Is there a gap in a qutrit chain with the moves 01 ↔ 10, 02 ↔ 20 and 12 ↔ 21?

Each site of an infinite chain has the states |0⟩, |1⟩, |2⟩, and H = Σhᵢ, where hᵢ acts on 2 consecutive sites as P₁ + P₂ + P₃ + P₄, with orthogonal projectors on
P₁: |01⟩ − 2|10⟩
P₂: |02⟩ + 3|20⟩
P₃: 3|12⟩ − 2|21⟩
P₄: the span of |11⟩, |22⟩
Bound Δ, the infimum of the positive spectrum over all finite defects and domain walls between zero-energy states.

All bounds are rounded outwards (lower ones down, upper ones up). The percentage width comes from the printed bounds, as does the percentage after “at least”, which is rounded down.

The moves conserve the counts N(1) and N(2). Up to period 3, the repeating pattern on which no term acts is 0.

Upper bounds. H maps a finite defect in such patterns only to other shapes and positions of it, and any positive level among these is at least Δ (z is the Bloch phase per step, tried at ±1). A search of hundreds of defects for low levels gave these examples:
- …000 2 000… only hops, in steps of 1. On it 10H = 10 + 3z + 3z⁻¹. At z = −1 this is 2/5.
- …000 1 000… only hops, in steps of 1. On it 5H = 5 − 2z − 2z⁻¹. At z = 1 this is 1/5.

On 3 sites, h₁+h₂ splits the strings on which it acts into connected classes:
001 010 100: [[1,−2,0], [−2,5,−2], [0,−2,4]]/5, eigenvalues 0, 3/5, 7/5
002 020 200: [[1,3,0], [3,10,3], [0,3,9]]/10, eigenvalues 0, 7/10, 13/10
011 101 110: [[6,−2,0], [−2,5,−2], [0,−2,9]]/5, eigenvalues 3/5, 7/5, 2
012 021 102 120 201 210: [[116,−60,−52,0,0,0], [−60,53,0,0,39,0], [−52,0,117,39,0,0], [0,0,39,207,0,−60], [0,39,0,0,143,−52], [0,0,0,−60,−52,144]]/130, characteristic polynomial x(x − 2)(650x² − 1300x + 553)², eigenvalues 0, 0.614 (×2), 1.39 (×2), 2
022 202 220: [[11,3,0], [3,10,3], [0,3,19]]/10, eigenvalues 7/10, 13/10, 2
111 (and 1 more with this spectrum): 2
112 121 211 (and 1 more with this spectrum): [[22,−6,0], [−6,13,−6], [0,−6,17]]/13, eigenvalues 7/13, 19/13, 2

A short certificate, checked exactly, is M = {h₁,h₂} + ΣᵢΣ_P aᵢ(P) Pᵢ ≥ 0, where h = ΣP:
projector | a₁, a₂ | 1 − Σa
P₁, P₂ | 1/2, 11/26 | 1/13
P₃, P₄ | 6/13, 6/13 | 1/13
The anticommutators have total weight 1 at distance 1, as in H², and farther terms commute and have products ≥ 0. So the translates of M add up to at most H² − (1/13)H, and Δ ≥ 1/13. On each class of connected states on which a term acts, M is
001 010 100: [[55,−162,104], [−162,493,−338], [104,−338,260]]/650, characteristic polynomial x(32500x² − 40400x + 1407), eigenvalues 0, 0.0359, 1.21
002 020 200: [[55,204,117], [204,794,546], [117,546,585]]/1300, characteristic polynomial x(65000x² − 71700x + 7189), eigenvalues 0, 0.112, 0.992
011 101 110: [[625,−442,104], [−442,523,−578], [104,−578,1560]]/650, eigenvalues 0.0450, 1.23, 2.90
012 021 102 120 201 210: eigenvalues 0, 0.0448, 0.0559, 1.18, 1.20, …
022 202 220: [[925,624,117], [624,874,906], [117,906,3435]]/1300, eigenvalues 0.125, 1.01, 2.89
111 (and 1 more with this spectrum): 38/13
112 121 211 (and 1 more with this spectrum): [[366,−168,36], [−168,150,−138], [36,−138,206]]/169, eigenvalues 0, 228/169, 38/13

Lower bounds. Let εₘ be the least nonzero level of m consecutive terms with open ends. Terms more than 1 apart commute, so their products are ≥ 0, and ‖h‖ ≤ 1. Squaring the block and adding its translates, as Knabe did, then gives Δ ≥ (mεₘ − 1)/(m − 1). Gosset and Mozgunov's weights j(m + 1 − j) on the terms give (28/27)(ε₆ − 3/28) at m = 6. More flexibly, a semidefinite program makes Σᵢⱼhᵢhⱼ/(m − |i − j|) − γΣhᵢ/m + Y⊗1 − 1⊗Y ≥ 0 on the block, where Y acts on the excited states of m − 1 terms, within each class of strings that they connect. Over all translates Y cancels and only distant products are missing, so H² ≥ γH and Δ ≥ γ.
m | largest matrix | εₘ ≥ | in the class of | Knabe | Gosset–Mozgunov | unknowns in Y | γ | seconds
2 | 6 | 7/13 | 112 | 1/13 | 1/13 | 5 | 0.144 | 0.05
3 | 12 | 0.3993 | 0112 | 0.0989 | 0.137 | 47 | 0.199999 | 0.09
4 | 30 | 0.3325 | 00112 | 0.11 | 0.157 | – | not run | 0.03
5 | 90 | 0.2948 | 000112 | 0.1185 | 0.166 | – | not run | 0.06
6 | 210 | 0.2712 | 0000112 | 0.125 | 0.170 | – | not run | 0.3

What mattered at m = 3. Each version of that inequality is limited by a worst block state (uncertified), whose products at distance 0, 1, … add up to about the best γ, in units of its energy. With Y = 0 it has 21, 50, 29% of its energy on successive terms, whereas Y forces equal shares.
version | % of its energy in the leading parts of h | products by distance | γ
Y = 0 | P₄: 45, P₃: 33, P₁: 22, the rest: <1 | 1.0000, −0.9010, 0.0005 | 0.0994
no products beyond distance 1 | P₄: 57, P₃: 43 | 1.000, −0.855 | 0.144
full | P₁: 100 | 1.000, −0.800, ≈0 | 0.199999

So 0.199999 ≤ Δ ≤ 1/5, a width of under 0.001% of the upper bound. The level ε₆ exceeds Δ by at least 35%.